N-representability conditions along a potential curve: starting from 6 electrons in 5 orbitals of the cation OC=CO[SiH2+]

We compare three geometries.
A. The cation C₂H₅O₂Si⁺ (SMILES OC=CO[SiH2+], with its heavy atoms numbered from the left). Bond lengths in Å: O1–C2 1.35; C2–C3 1.33.
B. The cation C₂H₅O₂Si⁺, with its O1–C2 bond stretched from 1.35 to 1.85 Å. Bond lengths in Å: C2–C3 1.33.
C. The cation C₂H₅O₂Si⁺, with its O1–C2 bond stretched from 1.35 to 3.25 Å. Bond lengths in Å: C2–C3 1.33.

We keep 6 electrons in 5 localized RHF/6-31G orbitals, and freeze the other 40. Filled in the mean field: 1 = π(C2–C3), 2 = p(O1), 3 = σ(O1–C2). Empty: 4 = σ*(O1–C2), 5 = π*(C2–C3).

H = Σ h_pq E_pq + ½ Σ (pq|rs)(E_pq E_rs − δ_qr E_ps), where E_pq = a_p†a_q + b_p†b_q, and a and b annihilate up and down electrons. Our bounds are for this finite model, defined by these rounded integrals, with h_pq = h_qp, (pq|rs) = (qp|rs) = (rs|pq) and all others zero. Repulsion integrals under 8 were replaced by their mean field. All energies are in millihartree. H leaves out the nuclear repulsion and the frozen electrons' energy, which change with the geometry, so only the gaps can be compared between geometries. Each integral is given at A/B/C.
h11 = −2281/−2114/−1844, h22 = −3222/−2967/−2642, h33 = −3960/−3093/−2363, h44 = −2661/−2531/−2074, h55 = −2080/−1824/−1518, h12 = −152/−52/−2, h15 = −307/−219/−123, h25 = 149/72/0, h34 = −269/−269/−288
(11|11) = 457/461/465, (11|22) = 273/225/145, (11|33) = 355/306/230, (11|44) = 387/379/363, (11|55) = 461/467/468, (22|22) = 735/755/771, (22|33) = 635/564/494, (22|44) = 556/470/330, (22|55) = 312/231/142, (33|33) = 827/615/444, (33|44) = 716/556/380, (33|55) = 400/313/226, (44|44) = 691/597/482, (44|55) = 433/390/358, (55|55) = 489/494/497
(13|13) = 10/8/0, (14|14) = 15/14/13, (15|15) = 137/143/143, (23|23) = 58/34/23, (24|24) = 25/17/12, (25|25) = 31/0/0, (34|34) = 181/177/180, (35|35) = 13/9/0, (45|45) = 24/18/14
(11|15) = 0/0/11, (11|25) = 36/18/0, (11|34) = −65/−86/−117, (22|12) = 12/0/0, (22|15) = 56/39/15, (22|25) = −99/−51/0, (22|34) = 161/184/216, (33|12) = 30/9/0, (33|15) = 102/74/41, (33|25) = −48/−22/0, (33|34) = 94/85/98, (44|12) = 28/9/0, (44|15) = 113/104/90, (44|25) = −30/−10/0, (44|34) = 26/−15/−64, (55|15) = 8/−10/−20, (55|25) = 32/19/0, (55|34) = −66/−89/−114
(12|15) = 27/11/0, (12|34) = −9/0/0, (13|14) = −12/−10/−8, (13|23) = 12/0/0, (13|35) = 10/8/0, (13|45) = −15/−11/−8, (14|23) = −11/0/0, (14|35) = −13/−10/0, (14|45) = 18/15/12, (15|34) = −33/−37/−43, (23|24) = 28/22/16, (23|45) = −21/0/0, (24|35) = −9/0/0, (25|34) = −55/−26/0, (35|45) = −15/−12/−8

We want one set of conditions that bounds the energy E of the lowest singlet well at all three geometries. Which are needed where? The variational 2-RDM (two-electron reduced density matrix) lower bound, or bootstrap, is a semidefinite program. Its unknowns are the one- and two-body moments (expectation values), and it minimizes ⟨H⟩ under conditions that the true state meets. The moments that it finds, the minimizer, need not be those of any state. They can be taken real, and averaged over spin rotations and the changes of orbitals' signs that leave H unchanged. We start with the sum rules ⟨N⟩ = 6, ⟨E_pq N⟩ = 6⟨E_pq⟩ and ⟨S²⟩ = 0, and with ⟨O†O⟩ ≥ 0 for every O that removes two electrons (the P condition), adds two (Q) or moves one (G). At each step we try further conditions, going on to larger ones, up to a limit, if none gains much. We shortlist them by their results, and from that list keep the cheapest that lowers the largest gap at least three quarters as much as the best.

For orbital 1, say, α1 = a1†a1, β1 = b1†b1, α1′ = 1 − α1, n1 = E11, m1 = 2 − n1, S1 is its spin, and z1, s1 and d1 project on zero, single and double occupation. Numbers are computed in floating point unless they are called proved. Proved bounds are rounded outwards. Unproved energies and gains can be off by 1 in their last digit, as we round them so that they add up. Working uses the printed numbers, an expectation value given without working uses the unrounded moments, and a 0 may be a small number rounded.

The upper bounds come from trial states. Their main configurations are given as the number of electrons in each orbital, with their weights rounded down.
At A, the lowest singlet eigenvector is at −12038.933, with 22200 95.3%, 02202 3.4%, 22020 0.53%, 21111 0.25%, 11202 0.13%, 12111 0.08%.
At B, the lowest singlet eigenvector is at −10285.194, with 22200 92.7%, 02202 3.8%, 22020 2.5%, 12111 0.30%, 21111 0.14%, 22110 0.12%.
At C, the lowest singlet eigenvector is at −8698.541, with 22200 77.3%, 22020 13.2%, 22110 4.3%, 02202 3.2%, 12111 0.62%, 02022 0.59%.

Step 1. P, Q and G leave gaps of 1.226, 2.058 and 2.885.

We look at A. We show a few of the moments, rounded, in units of 10⁻⁵. We mostly pick ones that differ a lot from the trial state's, or that a test below depends on.
moment | meaning | trial state | minimizer
m1m2 | holes in π(C2–C3) times holes in p(O1) | 149 | 363
m1m3 | holes in π(C2–C3) times holes in σ(O1–C2) | 183 | 511
m1n4 | holes in π(C2–C3) times electrons in σ*(O1–C2) | 202 | 699
m3n4 | holes in σ(O1–C2) times electrons in σ*(O1–C2) | 2604 | 2864
n4n5 | electrons in σ*(O1–C2) times electrons in π*(C2–C3) | 464 | 1004
E43² | a pair from σ(O1–C2) to σ*(O1–C2) | −14841 | −15312
E41E53 | electrons from π(C2–C3) to σ*(O1–C2) and from σ(O1–C2) to π*(C2–C3) | 1601 | 4040
Against the trial state, the minimizer changes the terms of H that move no electrons by +1.46. Among the others, it saves most on moving a pair from σ(O1–C2) to σ*(O1–C2) (−0.85), then two electrons from π(C2–C3) and σ(O1–C2) to σ*(O1–C2) and π*(C2–C3) (−0.76), then a pair from π(C2–C3) to π*(C2–C3) (−0.42).

To find the numbered tests, we scan thousands of simple inequalities at the minimizer, and pick a few that it breaks, favouring short ones with a large estimated gain.

(1) X = α3′ + β5 − α4 takes integer values, so X(X − 1) ≥ 0.
⟨½X(X − 1)⟩ = ⟨α4 − α3′α4 + α3′β5 − α4β5⟩ = 832 − 777 + 183 − 286 = −48, which is impossible. The trial state gives 23.9. Mixing in 48/71.9 ≈ 67% of the trial state would repair it, so alone it can close at most that much of the gap.

We look at B. The unit is now 10⁻⁴.
moment | meaning | trial state | minimizer
m1m3 | holes in π(C2–C3) times holes in σ(O1–C2) | 81 | 211
m1n4 | holes in π(C2–C3) times electrons in σ*(O1–C2) | 85 | 223
E43² | a pair from σ(O1–C2) to σ*(O1–C2) | −3219 | −3299
E31E54 | electrons from π(C2–C3) to σ(O1–C2) and from σ*(O1–C2) to π*(C2–C3) | 379 | 549
E41E53 | electrons from π(C2–C3) to σ*(O1–C2) and from σ(O1–C2) to π*(C2–C3) | 354 | 707
Against the trial state, the minimizer changes the terms of H that move no electrons by +2.55. Among the others, it saves most on moving a pair from σ(O1–C2) to σ*(O1–C2) (−1.41), then two electrons from π(C2–C3) and σ(O1–C2) to σ*(O1–C2) and π*(C2–C3) (−1.32), then a pair from π(C2–C3) to π*(C2–C3) (−0.93).
With K = n4 + n5 electrons excited, ⟨K(K − 1)⟩/⟨K⟩ would be 1 for double excitations alone. It is 1.06 in the trial state and 1.24 in the minimizer, whose excitations come in larger bunches.

Erdahl's T1 condition is ⟨O†O + OO†⟩ ≥ 0 for any sum O of products of three annihilators. The three-body terms cancel.
(2) This tests the amplitude for moving two electrons from π(C2–C3) and σ*(O1–C2) to σ(O1–C2) and π*(C2–C3) with the T1 operators u = a1b4a5, v = a3a4b4 and w = a3a5b5, writing (u,v) for ⟨u†v + vu†⟩.
(u,u) = ⟨α1β4α5 + α1′β4′α5′⟩ = ⟨α1′ − α1′β4 − α1′α5 + β4α5⟩ = 435 − 60 − 429 + 59 = 5
(v,v) = ⟨α3α4β4 + α3′α4′β4′⟩ = ⟨α3′ − α3′α4 − α3′β4 + α4β4⟩ = 311 − 311 − 296 + 304 = 8
(w,w) = ⟨α3α5β5 + α3′α5′β5′⟩ = ⟨α3′ − α3′α5 − α3′β5 + α5β5⟩ = 311 − 50 − 52 + 420 = 629
(u,v) = ⟨−a1†a5†a4a3⟩ = 0
(u,w) = ⟨−a3†b5†b4a1⟩ = −136
(v,w) = ⟨a5†b5†b4a4⟩ = 62
For O = 5u − 2v + w, (O,O) = 25(5) + 4(8) + 629 − 20(0) + 10(−136) − 4(62) = −822, which is impossible. The trial state gives 162.

We look at C.
moment | meaning | trial state | minimizer
z1 | π(C2–C3) empty | 399 | 442
m1m3 | holes in π(C2–C3) times holes in σ(O1–C2) | 377 | 659
m1n4 | holes in π(C2–C3) times electrons in σ*(O1–C2) | 383 | 662
n4n5 | electrons in σ*(O1–C2) times electrons in π*(C2–C3) | 377 | 659
E41E53 | electrons from π(C2–C3) to σ*(O1–C2) and from σ(O1–C2) to π*(C2–C3) | 106 | 773
Against the trial state, the minimizer changes the terms of H that move no electrons by +3.95. Among the others, it saves most on moving two electrons from π(C2–C3) and σ(O1–C2) to σ*(O1–C2) and π*(C2–C3) (−3.54), then an electron from π(C2–C3) to π*(C2–C3) (−1.47), then a pair from π(C2–C3) to π*(C2–C3) (−1.24).

(3) This tests the amplitude for moving two electrons from π(C2–C3) and σ*(O1–C2) to σ(O1–C2) and π*(C2–C3) with the T1 operators u = a1b4a5 and v = a3a5b5.
(u,u) = ⟨α1β4α5 + α1′β4′α5′⟩ = ⟨α1′ − α1′β4 − α1′α5 + β4α5⟩ = 491 − 177 − 490 + 176 = 0
(v,v) = ⟨α3α5β5 + α3′α5′β5′⟩ = ⟨α3′ − α3′α5 − α3′β5 + α5β5⟩ = 1685 − 153 − 175 + 440 = 1797
(u,v) = ⟨−a3†b5†b4a1⟩ = −293
For O = 8u + v, (O,O) = 64(0) + 1797 + 16(−293) = −2891, which is impossible. The trial state gives 563.

(4) W = S1·S5 − S1·S4 vanishes unless π(C2–C3) has an unpaired electron. If only orbital 5 has one too, W ≥ −¾, and if only 4 has, W ≥ −¼. If both have, W is 0 in the quartet and ±½√3 in the doublets. So, rounding down, W ≥ −⅞ s1.
⟨⅞ s1 + S1·S5 − S1·S4⟩ = ⅞(97) + (−72) − 33 ≈ −20.1, which is impossible. The trial state gives 13.3. So alone it can close at most 20.1/33.4 ≈ 60% of the gap.

T2 is like T1, but for products of a creator followed by two annihilators. T2′ extends T2 by letting each of its two squares add its own single annihilators, on any of the same orbitals, to O. Three sets in braces give the orbitals for each of O's three factors. Doublet or quartet limits O to that spin. We can ask that a few orbitals have a positive reduced density matrix, with only the electron numbers and spins that the other orbitals can complete. Its higher moments are new unknowns, shared with any other condition on those orbitals.
A condition's cost is its number of Lagrange multipliers: one for an equation or inequality, and r(r + 1)/2 for each spin block with r rows, which makes 1000 for P, Q and G. Its gain is the rise in the bound when we add it and solve again.
To search for good orbitals for a type of condition, we estimate the gains of many choices at one geometry, solve with up to three of the most promising, and list the best at that geometry. Other candidates may just take the orbitals of a numbered test. In all we solve with 20 conditions, and list 13.
condition | cost | gain at A | gain at B | gain at C | largest gap
(1) alone | 1 | 0.037 | 0.000 | 0.000 | 2.885
(4) alone | 1 | 0.000 | 0.000 | 0.049 | 2.836
(3) with any coefficients | 3 | 0.000 | 0.360 | 0.583 | 2.302
T1 on {1,3}{4,5}{4,5} | 39 | 0.069 | 0.929 | 0.812 | 2.073
quartet T2 on {1,4,5}†{1,4}{3,4} | 45 | 0.198 | 0.550 | 0.932 | 1.953
(4) for every choice of orbitals | 60 | 0.000 | 0.045 | 0.054 | 2.831
density matrix of {3,4,5} | 91 | 0.198 | 0.329 | 0.688 | 2.197
quartet T2 on {1,2,3,4,5}†{3,5}{4,5} | 120 | 0.480 | 1.048 | 1.074 | 1.811
(2) for every choice of orbitals | 120 | 0.031 | 0.924 | 0.565 | 2.320
(3) for every choice of orbitals | 120 | 0.054 | 0.512 | 0.767 | 2.118
doublet T1 on {4,5}{1,3,5}{1,4,5} | 136 | 0.159 | 1.007 | 2.016 | 1.067
T2′ on {1,5}†{3,4}{3,4} | 139 | 0.374 | 0.880 | 1.325 | 1.560
T1 on {4,5}{1,3,5}{1,4,5} | 146 | 0.159 | 1.007 | 2.016 | 1.067
We keep doublet T1 on {4,5}{1,3,5}{1,4,5}, and the gaps become 1.067, 1.051 and 0.869.

Step 2. The largest gap is at A. The unit is now 10⁻⁵.
moment | meaning | trial state | minimizer
m1n4 | holes in π(C2–C3) times electrons in σ*(O1–C2) | 202 | 529
m3n4 | holes in σ(O1–C2) times electrons in σ*(O1–C2) | 2604 | 2778
n4n5 | electrons in σ*(O1–C2) times electrons in π*(C2–C3) | 464 | 867
E32² | a pair from p(O1) to σ(O1–C2) | 224 | 369
E41E53 | electrons from π(C2–C3) to σ*(O1–C2) and from σ(O1–C2) to π*(C2–C3) | 1601 | 3575

(5) X = α3′ + β3′ + α5 − α4 − β4 takes integer values, so X(X − 1) ≥ 0.
⟨½X(X − 1)⟩ = ⟨α4 + β4 + α3′β3′ − α3′α4 − β3′α4 − α3′β4 − β3′β4 + α3′α5 + β3′α5 + α4β4 − α4α5 − β4α5⟩ = 821 + 821 + 581 − 760 − 629 − 629 − 760 + 123 + 160 + 662 − 182 − 251 = −43, which is impossible. The trial state gives 72.

(6) This tests the amplitude for moving a pair from p(O1) to σ(O1–C2) with the T1 operators u = a3b3a4 and v = a2b2a4.
(u,u) = ⟨α3β3α4 + α3′β3′α4′⟩ = ⟨α4 + α3′β3′ − α3′α4 − β3′α4⟩ = 821 + 581 − 760 − 629 = 13
(v,v) = ⟨α2β2α4 + α2′β2′α4′⟩ = ⟨α4 + α2′β2′ − α2′α4 − β2′α4⟩ = 821 + 129 − 115 − 148 = 687
(u,v) = ⟨a3†b3†b2a2⟩ = 185
For O = 4u − v, (O,O) = 16(13) + 687 − 8(185) = −585, which is impossible. The trial state gives 162. So alone it can close at most 585/747 ≈ 78% of the gap.

We solve with 13 conditions, and list 9.
condition | cost | gain at A | gain at B | gain at C | largest gap
(6) alone | 1 | 0.113 | 0.000 | 0.000 | 1.051
(5) for every choice of orbitals | 30 | 0.032 | 0.009 | 0.000 | 1.042
T2′ on {5}†{3}{4} | 37 | 0.102 | 0.049 | 0.000 | 1.002
quartet T2 on {2,3,4}†{1,5}{2,5} | 45 | 0.201 | 0.151 | 0.001 | 0.900
density matrix of {2,3,4} | 91 | 0.251 | 0.221 | 0.012 | 0.857
quartet T2 on {1,2,3,4,5}†{3,5}{4,5} | 120 | 0.342 | 0.281 | 0.000 | 0.869
doublet T1 on {1,5}{3,4}{1,3,4,5} | 136 | 0.077 | 0.097 | 0.237 | 0.990
T1 on {4}{2,3,4}{1,2,3,5} | 151 | 0.255 | 0.061 | 0.000 | 0.990
doublet T1 on {4}{1,2,3}{2,3,4,5} | 153 | 0.251 | 0.109 | 0.000 | 0.942
We keep quartet T2 on {2,3,4}†{1,5}{2,5}, and the gaps become 0.866, 0.900 and 0.868.

Step 3. The largest gap is at B. The unit is now 10⁻⁴.
moment | meaning | trial state | minimizer
n4 | electrons in σ*(O1–C2) | 604 | 631
m2n5 | holes in p(O1) times electrons in π*(C2–C3) | 23 | 46
m3n4 | holes in σ(O1–C2) times electrons in σ*(O1–C2) | 1140 | 1169
E31E54 | electrons from π(C2–C3) to σ(O1–C2) and from σ*(O1–C2) to π*(C2–C3) | 379 | 455
E41E53 | electrons from π(C2–C3) to σ*(O1–C2) and from σ(O1–C2) to π*(C2–C3) | 354 | 473

(7) This tests the amplitude for moving two electrons from π(C2–C3) and σ*(O1–C2) to σ(O1–C2) and π*(C2–C3) with the T1 operators u = b1a3a4, v = a1a3b4 and w = a3b3a5.
(u,u) = ⟨β1α3α4 + β1′α3′α4′⟩ = ⟨α4 + β1′α3′ − β1′α4 − α3′α4⟩ = 315 + 29 − 30 − 301 = 13
(v,v) = ⟨α1α3β4 + α1′α3′β4′⟩ = ⟨β4 + α1′α3′ − α1′β4 − α3′β4⟩ = 315 + 12 − 30 − 283 = 14
(w,w) = ⟨α3β3α5 + α3′β3′α5′⟩ = ⟨α5 + α3′β3′ − α3′α5 − β3′α5⟩ = 433 + 273 − 21 − 24 = 661
(u,v) = ⟨−a1†b4†b1a4⟩ = 5
(u,w) = ⟨−a5†b3†b1a4⟩ = −105
(v,w) = ⟨a5†b3†b4a1⟩ = −18
For O = 7u − v + w, (O,O) = 49(13) + 14 + 661 − 14(5) + 14(−105) − 2(−18) = −192, which is impossible. The trial state gives 94.

(8) X = n4 − m3, the electrons in σ(O1–C2) and σ*(O1–C2) less 2, takes integer values, so X² ≥ X.
⟨X⟩ = ⟨n4 − m3⟩ = 631 − 609 = 22
⟨X²⟩ = ⟨m3 + n4 + 2 z3 + 2 d4 − 2 m3n4⟩ = 609 + 631 + 2(273) + 2(283) − 2(1169) = 14
⟨½X(X − 1)⟩ = ½(14) − ½(22) = −4, which is impossible. The trial state gives 2.9. So alone it can close at most 4/6.9 ≈ 58% of the gap.

Braces limit O to some orbitals.
We solve with 25 conditions, and list 11. From a long list like this one we also drop some at random, but never the best of all at that geometry.
condition | cost | gain at A | gain at B | gain at C | largest gap
(8) alone | 1 | 0.000 | 0.016 | 0.000 | 0.884
(7) with any coefficients | 6 | 0.014 | 0.035 | 0.000 | 0.868
density matrix of {3,4} | 15 | 0.000 | 0.016 | 0.006 | 0.884
T2′ on {5}†{3}{4} | 37 | 0.015 | 0.003 | 0.000 | 0.897
quartet T2 on {3,4,5} | 45 | 0.088 | 0.054 | 0.000 | 0.868
density matrix of {1,2,5} | 91 | 0.151 | 0.185 | 0.009 | 0.859
T2′ on {4,5}†{3}{4,5} | 115 | 0.067 | 0.036 | 0.000 | 0.868
(7) for every choice of orbitals | 120 | 0.003 | 0.034 | 0.000 | 0.868
doublet T1 on {1,5}{3,4}{1,2,5} | 136 | 0.184 | 0.248 | 0.034 | 0.834
T1 on {1,2,4,5} | 220 | 0.142 | 0.208 | 0.003 | 0.865
T2′ on {3,4}†{1,5}{1,2,5} | 372 | 0.294 | 0.156 | 0.001 | 0.867
We keep doublet T1 on {1,5}{3,4}{1,2,5}, and the gaps become 0.682, 0.652 and 0.834.

Step 4. The largest gap is at C.
moment | meaning | trial state | minimizer
m1m3 | holes in π(C2–C3) times holes in σ(O1–C2) | 377 | 161
m3n5 | holes in σ(O1–C2) times electrons in π*(C2–C3) | 377 | 163
n4n5 | electrons in σ*(O1–C2) times electrons in π*(C2–C3) | 377 | 167
E51 | an electron from π(C2–C3) to π*(C2–C3) | −849 | −866
E51E43 | electrons from π(C2–C3) to π*(C2–C3) and from σ(O1–C2) to σ*(O1–C2) | 1081 | 1192

We solve with 11 conditions, and list 6.
condition | cost | gain at A | gain at B | gain at C | largest gap
doublet T1 on {1,5}{3,4}{3,4} | 36 | 0.006 | 0.009 | 0.204 | 0.676
quartet T2 on {1,3,4} | 45 | 0.003 | 0.016 | 0.029 | 0.805
T1 on {1,5}{1,3,4}{3,4,5} | 181 | 0.011 | 0.014 | 0.258 | 0.671
doublet T1 on {3}{1,2,4,5}{1,2,3,4,5} | 210 | 0.190 | 0.100 | 0.025 | 0.809
T2′ on {3,5}†{3,4}{1,3,4} | 321 | 0.000 | 0.000 | 0.339 | 0.682
T1 on {1,4}{3,5}{1,2,3,4,5} | 336 | 0.116 | 0.125 | 0.039 | 0.795
We keep doublet T1 on {1,5}{3,4}{3,4}, and the gaps become 0.676, 0.643 and 0.630.

Step 5. The largest gap is at A. The unit is now 10⁻⁵.
moment | meaning | trial state | minimizer
m2 | holes in p(O1) | 595 | 689
z2 | p(O1) empty | 75 | 134
m2n4 | holes in p(O1) times electrons in σ*(O1–C2) | 353 | 479
m3n4 | holes in σ(O1–C2) times electrons in σ*(O1–C2) | 2604 | 2706
E43² | a pair from σ(O1–C2) to σ*(O1–C2) | −14841 | −15087

(9) This tests the amplitude for moving an electron from π(C2–C3) to p(O1) with the T1 operators u = b2a3a4, v = a1a3b4 and w = a2a3b4.
(u,u) = ⟨β2α3α4 + β2′α3′α4′⟩ = ⟨α4 + β2′α3′ − β2′α4 − α3′α4⟩ = 798 + 96 − 136 − 743 = 15
(v,v) = ⟨α1α3β4 + α1′α3′β4′⟩ = ⟨β4 + α1′α3′ − α1′β4 − α3′β4⟩ = 798 + 31 − 80 − 610 = 139
(w,w) = ⟨α2α3β4 + α2′α3′β4′⟩ = ⟨β4 + α2′α3′ − α2′β4 − α3′β4⟩ = 798 + 65 − 136 − 610 = 117
(u,v) = ⟨−a4†b2†b4a1⟩ = 35
(u,w) = ⟨−a2†b4†b2a4⟩ = 33
(v,w) = ⟨−a2†a1α3′ + a2†a1β4⟩ = −(−5) + (−41) = −36
For O = 3u − v − w, (O,O) = 9(15) + 139 + 117 − 6(35) − 6(33) + 2(−36) = −89, which is impossible. The trial state gives 118.

We solve with 13 conditions, and list 8.
condition | cost | gain at A | gain at B | gain at C | largest gap
T1 on {3}{4}{1,2} | 13 | 0.022 | 0.000 | 0.000 | 0.654
T2′ on {4,5}†{3}{4,5} | 115 | 0.041 | 0.007 | 0.000 | 0.636
(9) for every choice of orbitals | 120 | 0.011 | 0.000 | 0.000 | 0.665
T1 on {3,5}{1,2,4}{1,2,4} | 192 | 0.164 | 0.122 | 0.002 | 0.628
density matrices of {1,2,5}, {2,3,4} and {3,4,5} | 273 | 0.303 | 0.194 | 0.172 | 0.458
quartet T2 on {1,3,4,5} | 300 | 0.223 | 0.123 | 0.085 | 0.545
doublet T1 on {1,4}{3,5}{1,2,3,4,5} | 300 | 0.114 | 0.129 | 0.023 | 0.607
T2′ on {4,5}†{1,3}{1,3,4} | 321 | 0.001 | 0.007 | 0.069 | 0.675
We keep the density matrices of {1,2,5}, {2,3,4} and {3,4,5}, and the gaps become 0.373, 0.449 and 0.458.

Step 6. The largest gap is at C. The unit is now 10⁻⁴.
moment | meaning | trial state | minimizer
m1m3 | holes in π(C2–C3) times holes in σ(O1–C2) | 377 | 293
m3n5 | holes in σ(O1–C2) times electrons in π*(C2–C3) | 377 | 294
n4n5 | electrons in σ*(O1–C2) times electrons in π*(C2–C3) | 377 | 296
E51 | an electron from π(C2–C3) to π*(C2–C3) | −849 | −863
E13E53 | electrons from σ(O1–C2) to π(C2–C3) and from σ(O1–C2) to π*(C2–C3) | −6 | 5

(10) This tests the amplitude for moving an electron from π(C2–C3) to π*(C2–C3) with the T1 operators u = a3b3a4, v = b1a4a5 and w = a1b1a4.
(u,u) = ⟨α3β3α4 + α3′β3′α4′⟩ = ⟨α4 + α3′β3′ − α3′α4 − β3′α4⟩ = 1657 + 1400 − 1649 − 1405 = 3
(v,v) = ⟨β1α4α5 + β1′α4′α5′⟩ = ⟨β1′ − β1′α4 − β1′α5 + α4α5⟩ = 460 − 81 − 402 + 64 = 41
(w,w) = ⟨α1β1α4 + α1′β1′α4′⟩ = ⟨α4 + α1′β1′ − α1′α4 − β1′α4⟩ = 1657 + 399 − 70 − 81 = 1905
(u,v) = ⟨a5†b1†b3a3⟩ = 3
(u,w) = ⟨a3†b3†b1a1⟩ = 47
(v,w) = ⟨−a5†a1β1′ + a5†a1α4⟩ = −108 + (−145) = −253
For O = 8u − 6v − w, (O,O) = 64(3) + 36(41) + 1905 − 96(3) − 16(47) + 12(−253) = −503, which is impossible. The trial state gives 217.

We solve with 13 conditions, and list 9.
condition | cost | gain at A | gain at B | gain at C | largest gap
(10) with any coefficients | 6 | 0.000 | 0.000 | 0.002 | 0.456
T1 on {1,3,4,5} | 220 | 0.007 | 0.006 | 0.043 | 0.443
T1 on {1,3}{1,5}{2,3,4,5} | 281 | 0.000 | 0.026 | 0.003 | 0.455
quartet T2 on {1,3,4,5} | 300 | 0.072 | 0.046 | 0.052 | 0.406
density matrices of {1,2,3}, {1,2,4}, {1,3,5} and {1,4,5} | 364 | 0.045 | 0.078 | 0.127 | 0.371
density matrix of {1,3,4,5} | 475 | 0.205 | 0.251 | 0.457 | 0.198
quartet T2 on {1,3,4,5}†{1,3,4,5}{2,3,4,5} | 820 | 0.220 | 0.118 | 0.053 | 0.405
all of T1 | 875 | 0.182 | 0.139 | 0.047 | 0.411
T2′ on {1,3,4,5}†{3,4}{3,4,5} | 898 | 0.029 | 0.017 | 0.200 | 0.432
We keep the density matrix of {1,3,4,5}, and the gaps become 0.168, 0.198 and 0.001.

The non-parallelity error, the largest gap less the smallest, has gone from 1.659 to 0.197. For comparison, P, Q and G would leave 0.210, 0.344 and 0.557 with all of T1 at a cost of 875, or 0.008, 0.021 and 0.125 with all of T2′ at a cost of 10455.

For the conditions that we kept, the Lagrange multipliers write H as a constant plus terms with nonnegative expectation values (a sum-of-squares certificate, too long to print). Rounding them and the trial states, checking in exact arithmetic and rounding the result outwards proves −12039.102 ≤ E(A) ≤ −12038.933, −10285.392 ≤ E(B) ≤ −10285.194 and −8698.543 ≤ E(C) ≤ −8698.541.
Evaluating the certificate in the trial state shows where the remaining gap at B is, rounded so as to add up: 0.026 in Q, 0.130 in G, 0.003 in doublet T1 on {1,5}{3,4}{1,2,5}, 0.013 in the density matrices of {1,2,5}, {2,3,4} and {3,4,5} and 0.026 in the density matrix of {1,3,4,5}. The other conditions have under 0.001 each.